Bounds on the lowest ²Σ⁺ and ⁴Π levels of BHe₂⁶⁺ (line, R = 0.5 bohr)

Three electrons move in the continuum around fixed nuclei: B, He(1) and He(2) lie on a line in that order, with spacing R, where R = 0.5. In atomic units Ĥ = h₁ + h₂ + h₃ + 1/r₁₂ + 1/r₁₃ + 1/r₂₃, with h = −∇²/2 − 5/r_B − 2/r_He(1) − 2/r_He(2). Energies omit the nuclear repulsion, 4/0.5 + 10/0.5 + 10/1 = 38. The point group is C∞v, of whose rotations about the z axis only multiples of 45° are used to sort the states. In each of the sectors ²Σ⁺ (totally symmetric) and ⁴Π (transforming like x), the levels are E₀ ≤ E₁ ≤ …, with each multiplet counted once. Enclose E₀.

Bounds are rounded outwards (lower ones and ρ down, upper ones up). Percentage gaps come from the printed numbers.

The simplest bound unites the centres. With the hydrogen-like g_A = −∇²/2 − 9/r_A, h = (5/9)g_B + (2/9)g_He(1) + (2/9)g_He(2), so dropping the repulsion and filling each g's shells gives at least −91.125 for doublets (1s² 2s) and −60.75 for quartets (1s 2s 2p). The states of h below −1.93 are counted by the eigenvalues above 1 of its Birman–Schwinger kernel. Expanding that in 1950 Sturmians, with a bound on the rest, shows that eigenvalue number 31 is at most 0.975, so there are only 30: 10×σ + 6×π + 3×δ + φ. Gaussian orbitals |i⟩ approximate those, and 3×σ + 2×π more allow for correlation. Bounds on their residuals prove h ≥ Σ eᵢ|i⟩⟨i| − 1.93(1 − P), where P projects on all 37. These are the main ones used below, with their radius about the centre of charge, their mean inverse distance from each kind of centre (which shows where they sit) and their e:

orbital | √⟨r²⟩ | ⟨1/r_B⟩ | ⟨1/r_He(1)⟩ | ⟨1/r_He(2)⟩ | e
1σ | 0.435 | 4.85 | 2.30 | 1.11 | −18.783
2σ | 0.629 | 1.87 | 2.66 | 2.35 | −11.190
1π | 0.824 | 1.53 | 1.48 | 1.06 | −7.522
3σ | 1.09 | 1.39 | 1.35 | 1.04 | −6.537
4σ | 1.1 | 1.39 | 1.30 | 1.59 | −5.676
5σ | 1.5 | 0.91 | 1.00 | 0.92 | −4.567
2π | 1.3 | 0.98 | 1.00 | 1.02 | −4.565
1δ | 1.4 | 0.84 | 0.85 | 0.75 | −4.023
3π | 1.8 | 0.77 | 0.76 | 0.62 | −3.699
1φ | 2.2 | 0.52 | 0.53 | 0.50 | −2.420

Without repulsion a configuration has its bare energy, the sum of its e. Bazley's projection restores part of the repulsion: by Cauchy–Schwarz, 1/r₁₂ is at least the operator that is (Q r₁₂ Q)⁻¹ on a set Q of orbital pairs and 0 elsewhere. One use of it is to split Ĥ into pairs, as half the sum of hᵢ + hⱼ + 2/rᵢⱼ. Each term is then above −27.384 (³Σ⁺) as a triplet and −32.423 (¹Σ⁺) as a singlet. That gives (3/4)(−27.384 − 32.423) ≥ −44.856 for doublets, which have on average 3/2 pairs of each kind, and (3/2)(−27.384) ≥ −41.076 for quartets, whose three pairs are all triplets. With the three projected repulsions kept together, a state with an electron outside P is only known to lie above the other two electrons' bound plus that electron's −1.93. That is a ceiling on the bounds, at −34.913 − 1.93 = −36.843 for doublets and −28.654 − 1.93 = −30.584 for quartets. With all pairs in Q, the sectors with the lowest bounds are:

sector | lowest configuration | bare | configurations | E₀ ≥
²Σ⁺ | (1σ)² 2σ | −18.783 − 18.783 − 11.190 = −48.756 | 1933 | −43.329
²Π | (1σ)² 1π | −18.783 − 18.783 − 7.522 = −45.088 | 2816 | −39.898
²Δ | (1σ)² 1δ | −18.783 − 18.783 − 4.023 = −41.589 | 2081 | −37.463
²Φ | (1σ)² 1φ | −18.783 − 18.783 − 2.420 = −39.986 | 1402 | ceiling
⁴Π | 1σ 2σ 1π | −18.783 − 11.190 − 7.522 = −37.495 | 1313 | −33.848
⁴Σ⁺ | 1σ 2σ 3σ | −18.783 − 11.190 − 6.537 = −36.510 | 797 | −33.223
⁴Δ | 1σ 2σ 1δ | −18.783 − 11.190 − 4.023 = −33.996 | 955 | −31.236
⁴Σ⁻ | 1σ (1π)² | −18.783 − 7.522 − 7.522 = −33.827 | 667 | ceiling
⁴Φ | 1σ 2σ 1φ | −18.783 − 11.190 − 2.420 = −32.393 | 634 | ceiling

The next bare energies in ²Σ⁺ are (1σ)² 3σ at −44.103, (1σ)² 4σ at −43.242 and (1σ)² 5σ at −42.133. The next bare energies in ⁴Π are 1σ 2σ 2π at −34.538, 1σ 2σ 3π at −33.672 and 1σ 1π 3σ at −32.842. With Q limited to pairs of the lowest orbitals (63 s in all), the ceiling and the first two levels' bounds are:

orbitals | ²Σ⁺ ceiling | E₀ ≥ | E₁ ≥ | ⁴Π ceiling | E₀ ≥ | E₁ ≥
2 | −37.177 | −43.921 | −41.785 | −30.714 | −36.307 | −33.350
4 | −37.166 | −43.908 | −41.774 | −30.714 | −34.166 | −33.350
5 | −37.134 | −43.828 | −40.881 | −30.678 | −34.123 | −33.314
7 | −37.093 | −43.713 | −39.669 | −30.648 | −34.085 | −33.284
13 | −37.087 | −43.701 | −39.657 | −30.646 | −34.011 | −31.700
18 | −37.069 | −43.665 | −39.593 | −30.636 | −33.998 | −31.675
30 | −37.060 | −43.647 | −39.567 | −30.631 | −33.973 | −31.645
33 | −37.008 | −43.543 | −39.508 | −30.614 | −33.936 | −31.598
37 | −36.843 | −43.329 | −39.255 | −30.584 | −33.848 | −31.563

For a normalized ψ of K symmetrized correlated Gaussians, λ = ⟨Ĥ⟩ is an upper bound and r = (Ĥ − λ)ψ is the residual. If λ < ρ ≤ E₁, then (Ĥ − E₀)(Ĥ − ρ) ≥ 0, which gives Temple's E₀ ≥ λ − ‖r‖²/(ρ − λ). Even with half its kinetic energy, h is certified to stay above −33. So with T the electrons' kinetic energy and any s > 0, Ĥ + c ≥ (T + s)/2 for c = 99 + s/2. Dividing the product by Ĥ + c discounts the residual's short wavelengths, and gives the weighted bound E₀ ≥ λ − μ(ρ + c)/(ρ − λ) for a certified μ ≥ 2⟨r|(T + s)⁻¹|r⟩. Both norms are rounded up far enough to cover the rounding of λ.

²Σ⁺ has ρ = −39.26, s = 20 and c = 109:

K | λ | ‖r‖² | μ | Temple's bound | weighted bound | seconds
4 | −42.241 | 231 | 0.938 | −119.8 | −64.186 | 0.4
8 | −42.655 | 180 | 0.422 | −95.7 | −51.324 | 0.9
16 | −42.835 | 128 | 0.224 | −78.7 | −47.205 | 2.3
32 | −42.927 | 82.6 | 0.0745 | −65.5 | −44.344 | 5.2
64 | −42.955 | 46.7 | 0.0200 | −55.6 | −43.333 | 17
128 | −42.9631 | 24.8 | 0.00474 | −49.67 | −43.0524 | 56
256 | −42.9647 | 11.9 | 0.000915 | −46.18 | −42.9820 | 220

In the last row ρ − λ = 3.7047, so the weighted bound subtracts 0.000915·69.74/3.7047 ≤ 0.0173.

⁴Π has ρ = −31.57, s = 20 and c = 109 (its Gaussians also reach ⁴Φ, which Bazley's bound puts above −30.584):

K | λ | ‖r‖² | μ | Temple's bound | weighted bound | seconds
2 | −32.590 | 212 | 1.34 | −240.5 | −134.312 | 0.3
4 | −33.091 | 151 | 0.740 | −132.4 | −70.763 | 0.6
8 | −33.467 | 124 | 0.389 | −98.9 | −49.345 | 1.6
16 | −33.661 | 88.9 | 0.174 | −76.2 | −40.105 | 4.3
32 | −33.735 | 60.5 | 0.0576 | −61.7 | −35.796 | 11
64 | −33.757 | 35.3 | 0.0169 | −49.9 | −34.356 | 33
128 | −33.764 | 17.9 | 0.00428 | −41.93 | −33.916 | 110

In the last row ρ − λ = 2.194, so the weighted bound subtracts 0.00428·77.43/2.194 ≤ 0.152.

Here are the lower bounds together. In brackets is each one's gap to the best upper bound, relative to the ionization energy (the ion's ground energy, from a separate trial function, less this level's upper bound: −34.657 + 42.964 = 8.307 for ²Σ⁺) and the mean electron repulsion (3.548 for ⁴Π).

method | ²Σ⁺ | ⁴Π
united centres | −91.125 (580%) | −60.75 (761%)
bare | −48.756 (70%) | −37.495 (105%)
pairs | −44.856 (23%) | −41.076 (206%)
Bazley, 37 orbitals | −43.329 (4.4%) | −33.848 (2.4%)
Temple | −46.18 (39%) | −41.93 (230%)
weighted | −42.9820 (0.21%) | −33.916 (4.3%)
E₀ ∈ | [−42.9820, −42.9647] | [−33.848, −33.764]

⁴Π − ²Σ⁺ is in [9.1167, 9.2180], and the first row whose bound on ⁴Π proves that order is "bare". Adding 38 for the centres puts ²Σ⁺ above −4.982, at least 18.990 above separated ground-state B³⁺ + He⁺ + He²⁺ (at most −(5 − 5/16)² − 2 ≤ −23.972, by a screened 1s² trial function). Adding 38 for the centres puts ⁴Π above 4.152, at least 20.652 above separated ground-state B⁴⁺ + He⁺ + He⁺ (−25/2 − 2 − 2 = −16.5). The lowest doublet is ²Σ⁺, as the same methods give ²Π ≥ −39.898, ²Δ ≥ −37.463 and at least −36.843 in every other sector. The lowest quartet is ⁴Π, as the same methods give ⁴Σ⁺ ≥ −33.223, ⁴Δ ≥ −31.236 and at least −30.584 in every other sector. The last trial functions have these means, which are not bounds (Σ runs over the electrons or their pairs, and equivalent centres are averaged):

state | kinetic energy | r₁₂ | Σ1/rᵢⱼ | Σ1/r_B | Σ1/r_He(1) | Σ1/r_He(2)
²Σ⁺ | 28.749 | 0.762 | 5.482 | 10.788 | 6.906 | 4.721
⁴Π | 23.386 | 0.998 | 3.548 | 7.894 | 6.075 | 4.538